Bounds on the magnetization curve of the spin-1/2 Heisenberg antiferromagnet on a 2/7-depleted simple cubic lattice, J = (1, 1, 3/4, 1)

Spins 1/2 sit on an infinite simple cubic lattice with 2/7 of its sites removed. Its 3D cell has five sites (A1, A2, B, C1, C2), and C2(1,0,0) is C2 shifted by (1,0,0) cells. Each cell's nine bonds form four symmetry classes:
class 1, J₁ = 1: C1–C2, C1–C2(1,0,0) (making chains)
class 2, J₂ = 1: A1–B, A1–B(−1,0,0), A2–B, A2–B(−1,0,0) (making one-dimensional strands)
class 3, J₃ = 3/4: A1–C1, A2–C2(0,0,−1) (making dimers)
class 4, J₄ = 1: A1–A2(0,1,0) (making dimers)
H = Σ J Sᵢ·Sⱼ − h Σ Sᶻᵢ counts each bond once, with ħ = 1. Bound the ground-state energy per site e at every h ≥ 0, and the field h* at which all spins become polarized.

Decimal bounds and ranges are rounded outwards (lower ends down, upper ends up). Gaps come from the rounded bounds.

Let c₁, c₂, c₃, c₄ be the mean of ⟨S·S⟩ over each class, and m that of ⟨Sᶻ⟩, which by site letter is m = (2/5)m(A) + (1/5)m(B) + (2/5)m(C). Then e = (2/5)c₁ + (4/5)c₂ + (3/10)c₃ + (1/5)c₄ − hm. A piece with total spin T has Tᶻ ≤ T, so any rising line under its levels, plotted against T, is an operator inequality in Tᶻ. Averaged over the piece's symmetry copies, it holds for these means in any state. S₁, S₂, … are a piece's spins as listed, and a sum of spins shares its letter with its quantum number.

The bond C1–C2 has levels −3/4, 1/4 at T = 0, 1, so c₁ ≥ max[−3/4, 2m(C) − 3/4].
The bond A1–B likewise gives c₂ ≥ max[−3/4, m(A) + m(B) − 3/4].
The bond A1–C1 likewise gives c₃ ≥ max[−3/4, m(A) + m(C) − 3/4].
The bond A1–A2(0,1,0) likewise gives c₄ ≥ max[−3/4, 2m(A) − 3/4].
(a) On the four-arm star {B, A1, A2, A1(1,0,0), A2(1,0,0)}, K = S₂+S₃+S₄+S₅ and T = S₁+K give S₁·K = (1/2)T(T+1) − (1/2)K(K+1) − 3/8. Its lowest level for each T is −1, −3/2, 1 at T = 1/2, 3/2, 5/2, and Tᶻ averages to 4m(A) + m(B). So
  4c₂ ≥ max[−3/2, 10m(A) + (5/2)m(B) − 21/4].
(b) On the three-arm star {C1, A1, C2, C2(1,0,0)}, K = S₂+S₃+S₄ and T = S₁+K give S₁·K = (1/2)T(T+1) − (1/2)K(K+1) − 3/8. Its lowest level for each T is −3/4, −5/4, 3/4 at T = 0, 1, 2, and Tᶻ averages to m(A) + 3m(C). So
  2c₁ + c₃ ≥ max[−5/4, 2m(A) + 6m(C) − 13/4].
(c) The four-arm star {A1, B, C1, A2(0,1,0), B(−1,0,0)} has the levels of (a), and Tᶻ averages to 2m(A) + 2m(B) + m(C). So
  2c₂ + c₃ + c₄ ≥ max[−3/2, 5m(A) + 5m(B) + (5/2)m(C) − 21/4].
(d) On the square {A1, A2, B, B(−1,0,0)} (opposite corners first), K = S₁+S₂, L = S₃+S₄ and T = K+L give K·L = (1/2)T(T+1) − (1/2)L(L+1) − (1/2)K(K+1). Its lowest level for each T is −2, −1, 1 at T = 0, 1, 2, and Tᶻ averages to 2m(A) + 2m(B). So
  4c₂ ≥ max[−2, 2m(A) + 2m(B) − 2, 4m(A) + 4m(B) − 3].

Minimizing e under these, with c₁ ≤ 1/4, c₂ ≤ 1/4, c₃ ≤ 1/4, c₄ ≤ 1/4, |m(A)| ≤ 1/2, |m(B)| ≤ 1/2 and |m(C)| ≤ 1/2, gives a broken line:
h | optimal c₁, c₂, c₃, c₄ | optimal m(A), m(B), m(C) | e ≥
0 to 1/2 | −5/8, −3/8, 0, −3/4 | 0, 1/4, 1/16 | −7/10 − (3/40)h
1/2 to 16/11 | −3/7, −3/8, −11/28, −5/14 | 11/56, 3/56, 9/56 | −37/56 − (43/280)h
16/11 to 13/5 | −11/28, −1/4, −13/28, −15/28 | 3/28, 11/28, 5/28 | −169/280 − (27/140)h
13/5 to 7/2 | 1/4, −1/4, −1/4, −3/4 | 0, 1/2, 1/2 | −13/40 − (3/10)h
7/2 to 47/12 | 1/4, −1/4, 3/20, 1/20 | 2/5, 1/10, 1/2 | −9/200 − (19/50)h
above 47/12 | 1/4, 1/4, 1/4, 1/4 | 1/2, 1/2, 1/2 | 17/40 − (1/2)h
As e is concave in h, and its slope is at least −1/2, only the corners need proof, each by a positive combination of the inequalities. For example:
  h = 0: e = (1/10)c₄ + (3/5)c₂ + (1/5)(2c₁ + c₃) + (1/10)(2c₂ + c₃ + c₄) ≥ −3/40 − 9/40 − 1/4 − 3/20 = −7/10
  h = 13/5: e = (2/5)(c₁ − 2m(C)) + (9/25)(c₂ − m(A) − m(B)) + (6/25)(c₃ − m(A) − m(C)) + (7/50)(c₄ − 2m(A)) + (3/50)(2c₂ + c₃ + c₄) + (4/25)(2c₂ − m(A) − m(B)) ≥ −3/10 − 27/100 − 9/50 − 21/200 − 9/100 − 4/25 = −221/200
  h = 47/12: e = (7/15)(−m(C)) + (2/5)(c₁ − 2m(C)) + (34/45)(c₂ − m(A) − m(B)) + (3/10)(c₃ − m(A) − m(C)) + (1/5)(c₄ − 2m(A)) + (1/180)(8c₂ − 20m(A) − 5m(B)) ≥ −7/30 − 3/10 − 17/30 − 9/40 − 3/20 − 7/120 = −23/15

Trial states give upper bounds. In the cone state the spins have azimuth 0° at A1, 0° at A2, 180° at B, 180° at C1, 0° at C2, advancing by 0°, 180° and 180° per cell along the axes, and one polar angle θ. So e ≤ −(17/40) sin²θ + (17/40) cos²θ − (1/2)h cos θ, which is least at cos θ = (5/17)h, up to 1.
State 1 has all spins up: c₁ = 1/4, c₂ = 1/4, c₃ = 1/4, c₄ = 1/4 and m = 1/2, so e ≤ 17/40 − (1/2)h.

The pieces are added one at a time below. Gaps are relative to 0.425, the size of the trial energy at h = 0. The last column is what the inequalities allow once e is at most the trial energy, before that is rounded.
h | e ≥ from bonds | with (a) | with (b) | with (c) | with (d) | e ≤ | gap | m over its saturated value
0 | −1.275 | −0.975 | −0.775 | −0.700 | −0.700 | −0.425 (cone) | 65% | ≤ 0.53
1 | −1.275 | −1.050 | −0.910 | −0.840 | −0.815 | −0.498 (cone) | 75% | ≤ 0.71
2 | −1.275 | −1.125 | −1.065 | −1.018 | −0.990 | −0.719 (cone) | 64% | 0.01 to 0.85
3 | −1.325 | −1.250 | −1.250 | −1.242 | −1.225 | −1.086 (cone) | 33% | 0.27 to 0.98

Above h = 47/12 the lower bound equals the polarized state's energy, so h* ≤ 47/12. The cone is lower than that state up to h = 17/5. Small tilts εu, with u = −4, −4, 5, 1, −1 on A1, A2, B, C1, C2 and reversed with each step along the second or third axis, do better. As Σ(uᵢ − uⱼ)² is 8, 324, 50 and 64 by class, they change a cell's energy by ε²/2 times hΣSᵢuᵢ² − ΣJSᵢSⱼ(uᵢ − uⱼ)² = (59/2)h − 867/8, which is negative for h < 867/236. So 3.673 ≤ h* ≤ 3.917.